Entropy of the four-colouring problem on a two-dimensional net with coordination 2 and 4

The infinite net has sites A, B, C and D in each cell (x,y). The bonds are A–A(1,0), A–B, A–D(0,−1), B–B(1,0), B–C, C–D, D–D(1,0) and their translates, where a bare letter means cell 0. Each site has one of the colours a, b, c, d, and δᵢⱼ is 1 for equal colours and 0 otherwise. The Boltzmann weight has a factor (1 − δᵢⱼ) for each bond. Z sums these weights on a box of N sites with free boundaries. Bound p = lim (ln Z)/N, the entropy per site.

Bounds are rounded outwards (lower ones down, upper ones up). Gaps and percentages come from the printed numbers.

Label sublattices by x mod 2, and give the states a, b, c, d independent probabilities (0, 1/2, 0, 1/2) on A₀, B₁, C₀ and D₁; (1/2, 0, 1/2, 0) on A₁, B₀, C₁ and D₀, which breaks no exclusion. No state has an entropy above p, so p ≥ 0.6931.

Order the sites by y, then x, then letter, and write the weight as a product of one factor W per site, which depends on that site and on a few earlier ones, its shield. Summing over the last site turns its W into a number R(shield), and so on backwards, so each site multiplies Z by between min R and max R. Moving a positive factor from some sites in one W to their translates in another leaves p unchanged, and can make R more even. Each site is numbered 0, and its shield 1, 2, … is the first k of its list, but always includes those before the semicolon, with which it interacts.
A: A(−1,0), D(0,−1); D(1,−1), B(−1,0), D(2,−1), D(3,−1), D(−1,0), D(4,−1)
B: A, B(−1,0); D(−1,0), D(1,−1), D(2,−1), D(3,−1), D(4,−1), D(−2,0)
C: B; D(−1,0), D(−2,0), D(−3,0), A, D(1,−1), D(2,−1), D(−4,0)
D: C, D(−1,0); D(−2,0), B, D(−3,0), A, D(1,−1), D(2,−1)
Shield states are listed up to permuting the colours. States that break an exclusion within the shield cannot occur, and are left out.

With nothing moved, only the sites that interact with site 0 matter.
A: W = (1 − δ₀₁)(1 − δ₀₂), so R(aa) = 3, R(ab) = 2.
B: W = (1 − δ₀₁)(1 − δ₀₂), so R(aa) = 3, R(ab) = 2.
C: W = (1 − δ₀₁), and R = 3 always.
D: W = (1 − δ₀₁)(1 − δ₀₂), so R(aa) = 3, R(ab) = 2.
Hence 2 × 2 × 3 × 2 ≤ e^(4p) ≤ 3 × 3 × 3 × 3, and 0.794 ≤ p ≤ 1.099.

At k = 2, move factors from 1,2 of D to 0,2 of C.
A: W = (1 − δ₀₁)(1 − δ₀₂), so R(aa) = 3, R(ab) = 2.
B: W = (1 − δ₀₁)(1 − δ₀₂), so R(aa) = 3, R(ab) = 2.
C: W = (1 − δ₀₁) · (3/2)^δ₀₂, so R(aa) = 3, R(ab) = 3/2 + 2 = 7/2.
D: W = (1 − δ₀₁)(1 − δ₀₂) · (2/3)^δ₁₂, and R = 3×2/3 = 2 always.
Hence 2 × 2 × 3 × 2 ≤ e^(4p) ≤ 3 × 3 × 7/2 × 2, and 0.794 ≤ p ≤ 1.036.

At k = 3, move factors from 1,2 of A to 0,3 of A; 1,2 of C to 0,3 of B and 1,2 of D to 0,2 of C.
A: With the exclusion already obeyed on 2–3, W = (1 − δ₀₁)(1 − δ₀₂) · (7/5)^(δ₀₃ − δ₁₂), so R(aab) = 1 + 2×5/7 = 17/7, R(aba) = 2, R(abc) = 7/5 + 1 = 12/5.
B: W = (1 − δ₀₁)(1 − δ₀₂) · (6/7)^δ₀₃, so R(aaa) = 3, R(aab) = 6/7 + 2 = 20/7, R(aba) = R(abb) = 2, R(abc) = 6/7 + 1 = 13/7.
C: With the exclusion already obeyed on 2–3, W = (1 − δ₀₁) · (7/6)^δ₁₂ · (3/2)^δ₀₂, and R = 3×7/6 = 7/2 always.
D: With the exclusion already obeyed on 2–3, W = (1 − δ₀₁)(1 − δ₀₂) · (2/3)^δ₁₂, and R = 3×2/3 = 2 always.
Hence 2 × 13/7 × 7/2 × 2 ≤ e^(4p) ≤ 17/7 × 3 × 7/2 × 2, and 0.814 ≤ p ≤ 0.983.

At k = 4, move factors from 1,2 of A to 0,3 of A; 2,4 of A to 4,0 of B; 1,2 of B to 0,4 of A; 1,2 of C to 0,3 of B and 1,2 of D to 0,2 of C.
A: With the exclusion already obeyed on 2–3 and 1–4, W = (1 − δ₀₁)(1 − δ₀₂) · (4/3)^(δ₀₃ − δ₁₂) · (5/4)^δ₂₄ · (3/2)^δ₀₄, so R(aabb) = R(abcc) = 3/2 + 2×3/4 = 3, R(aabc) = 1 + 9/8 + 3/4 = 23/8, R(abab) = R(abac) = 2×5/4 = 5/2, R(abcb) = 5/3 + 5/4 = 35/12, R(abcd) = 4/3 + 3/2 = 17/6.
B: W = (1 − δ₀₁)(1 − δ₀₂) · (4/5)^δ₀₄ · (2/3)^δ₁₂ · (6/7)^δ₀₃, so R(aaab) = 28/15, R(aaba) = 40/21, R(aabb) = 188/105, R(aabc) = 62/35, R(abac) = R(abbc) = 9/5, R(abca) = R(abcb) = 13/7, R(abcc) = 59/35, R(abcd) = 6/7 + 4/5 = 58/35, and otherwise R = 2.
C: With the exclusion already obeyed on 2–3 and 3–4, W = (1 − δ₀₁) · (7/6)^δ₁₂ · (3/2)^δ₀₂, and R = 3×7/6 = 7/2 always.
D: With the exclusion already obeyed on 2–3 and 1–4, W = (1 − δ₀₁)(1 − δ₀₂) · (2/3)^δ₁₂, and R = 3×2/3 = 2 always.
Hence 5/2 × 58/35 × 7/2 × 2 ≤ e^(4p) ≤ 3 × 2 × 7/2 × 2, and 0.841 ≤ p ≤ 0.935.

Next, arbitrary moved factors are optimized for each side separately, the lower one by a local search. The upper bound is then the Markov entropy decomposition, which replaces the entropy per site by that of a site given its shield. Gaps are relative to Δ ≈ 0.902, the midpoint of the best bounds.
k | shield states | p ≥ | p ≤ | gap/Δ | time
1 | 7 | 0.794 | 1.099 | 34% | 0.08 s
2 | 8 | 0.794 | 1.036 | 27% | 0.09 s
3 | 14 | 0.814 | 0.982 | 19% | 0.1 s
4 | 36 | 0.851 | 0.933 | 9.1% | 0.1 s
5 | 93 | 0.884 | 0.921 | 4.1% | 0.1 s
6 | 284 | 0.891 | 0.916 | 2.8% | 0.2 s
7 | 946 | 0.895 | 0.909 | 1.6% | 0.7 s
8 | 2,818 | 0.8979 | 0.9058 | 0.88% | 5 s

The Bethe approximation, 0.8829, lies 1.7% of Δ below the best lower bound. At k = 6, the upper bound is 1.099 with nothing moved, no better with one-site factors, 0.921 with pairs, 0.917 with triples and 0.916 with four-site factors, as with all factors.